A one-dimensional mixture of two Bose gases and one Fermi gas with contact repulsion

Spinless particles fill an infinite line, with ħ = 1, total density 1 and pair potentials λc δ(x − x′). We bound the ground-state energy per particle, E, at λ = 0.05, 0.2, 1 and 10.

Species | Density | Mass | c with A | c with B | c with C
A (boson) | 0.4 | 1 | 4 | 3 | 0
B (boson) | 0.1 | 2 | 3 | 8 | 3
C (fermion) | 0.5 | 2 | 0 | 3 | –

Bounds on E and e(γ) are rounded outwards (lower ones down, upper ones up). Gaps come from the printed numbers.

A Lieb–Liniger gas of density n, inverse mass μ and coupling g has the energy density μn³e(γ)/2, with γ = g/(μn). Here e rises from γ at weak coupling to π²/3, and is enclosed from its integral equation, at the unrounded γ. The lowest state of any symmetry is bosonic, so this is a lower bound for any set of species that share μ and g. Split H into such pieces, where the μ's of those that hold a species add to at most its 1/mass, and the g's of those that hold a pair to at most its λc. The pieces' energies add to a lower bound. Like fermions never meet, so their coupling counts as ∞.

λ | Piece | n | μ | g | γ | e(γ) ≥ | Energy
0.05 | AB | 0.5 | 0.482 | 0.15 | 0.622 | 0.4387 | 0.01322
0.05 | BC | 0.6 | 0.018 | 0.15 | 13.9 | 2.526 | 0.00491
0.05 | A | 0.4 | 0.518 | 0.05 | 0.241 | 0.1947 | 0.00323
0.05 | C | 0.5 | 0.482 | ∞ | ∞ | 3.289 | 0.09908
So E ≥ 0.1204. Unused coupling: BB 0.1.
0.2 | AB | 0.5 | 0.44 | 0.55 | 2.50 | 1.211 | 0.03330
0.2 | BC | 0.6 | 0.0589 | 0.6 | 17.0 | 2.640 | 0.01679
0.2 | A | 0.4 | 0.56 | 0.25 | 1.12 | 0.6946 | 0.01245
0.2 | B | 0.1 | 0.0011 | 0.45 | 4090 | 3.286 | 2×10⁻⁶
0.2 | C | 0.5 | 0.4411 | ∞ | ∞ | 3.289 | 0.09067
So E ≥ 0.1532. Unused coupling: AB 0.05.
1 | AB | 0.5 | 0.32 | 1.8 | 11.3 | 2.391 | 0.0478
1 | BC | 0.6 | 0.18 | 3 | 27.8 | 2.865 | 0.0557
1 | A | 0.4 | 0.68 | 2.2 | 8.09 | 2.154 | 0.0469
1 | C | 0.5 | 0.32 | ∞ | ∞ | 3.289 | 0.0658
So E ≥ 0.216. Unused coupling: AB 1.2, BB 3.2.
10 | BC | 0.6 | 0.5 | 30 | 100 | 3.162 | 0.1707
10 | A | 0.4 | 1 | 40 | 100 | 3.162 | 0.1012
So E ≥ 0.271. Unused coupling: AB 30, BB 50.

From above, a group of species shares one Lieb–Liniger wavefunction, with μ averaged over its particles and g over its pairs. Groups that overlap are independent, and add the mean field λc n n′ for each two of their species. Separate domains divide the line; n is then the density inside one, and its energy is weighted by its share.

λ | Group | Domain (share) | n | μ | g | γ | e(γ) ≤ | Energy
0.05 | AB | 1 (1) | 0.5 | 0.9 | 0.192 | 0.427 | 0.3201 | 0.01801
0.05 | C | 1 (1) | 0.5 | 0.5 | ∞ | ∞ | 3.290 | 0.10281
Mean field adds 0.00750, so E ≤ 0.1284.
0.2 | AB | 1 (1) | 0.5 | 0.9 | 0.768 | 1.71 | 0.9438 | 0.05309
0.2 | C | 1 (1) | 0.5 | 0.5 | ∞ | ∞ | 3.290 | 0.10281
Mean field adds 0.03000, so E ≤ 0.1859.
1 | A | 1 (0.86) | 20/43 | 1 | 4 | 8.60 | 2.202 | 0.0953
1 | C | 1 (0.86) | 25/43 | 0.5 | ∞ | ∞ | 3.290 | 0.1390
1 | B | 2 (0.14) | 5/7 | 0.5 | 8 | 22.4 | 2.777 | 0.0354
So E ≤ 0.270.
10 | A | 1 (0.86) | 20/43 | 1 | 40 | 86.0 | 3.143 | 0.1360
10 | C | 1 (0.86) | 25/43 | 0.5 | ∞ | ∞ | 3.290 | 0.1390
10 | B | 2 (0.14) | 5/7 | 0.5 | 80 | 224 | 3.232 | 0.0412
So E ≤ 0.317.

Method | λ = 0.05 | λ = 0.2 | λ = 1 | λ = 10
E ≥, pieces of one species (0.02 s per λ) | 0.1150 | 0.1371 | 0.177 | 0.204
E ≥, pieces of up to two species (0.06 s) | 0.1204 | 0.1532 | 0.216 | 0.271
E ≥, pieces of up to three species (0.04 s) | 0.1204 | 0.1532 | 0.216 | 0.271
E ≤, all independent | 0.1286 | 0.1912 | 0.448 | 2.905
E ≤, one group | 1.1515 | 1.1515 | 1.152 | 1.152
E ≤, all apart | 0.2807 | 0.4627 | 0.787 | 1.062
E ≤, best grouping | 0.1284 | 0.1859 | 0.270 | 0.317
best gap/upper bound | 6.2% | 18% | 20% | 15%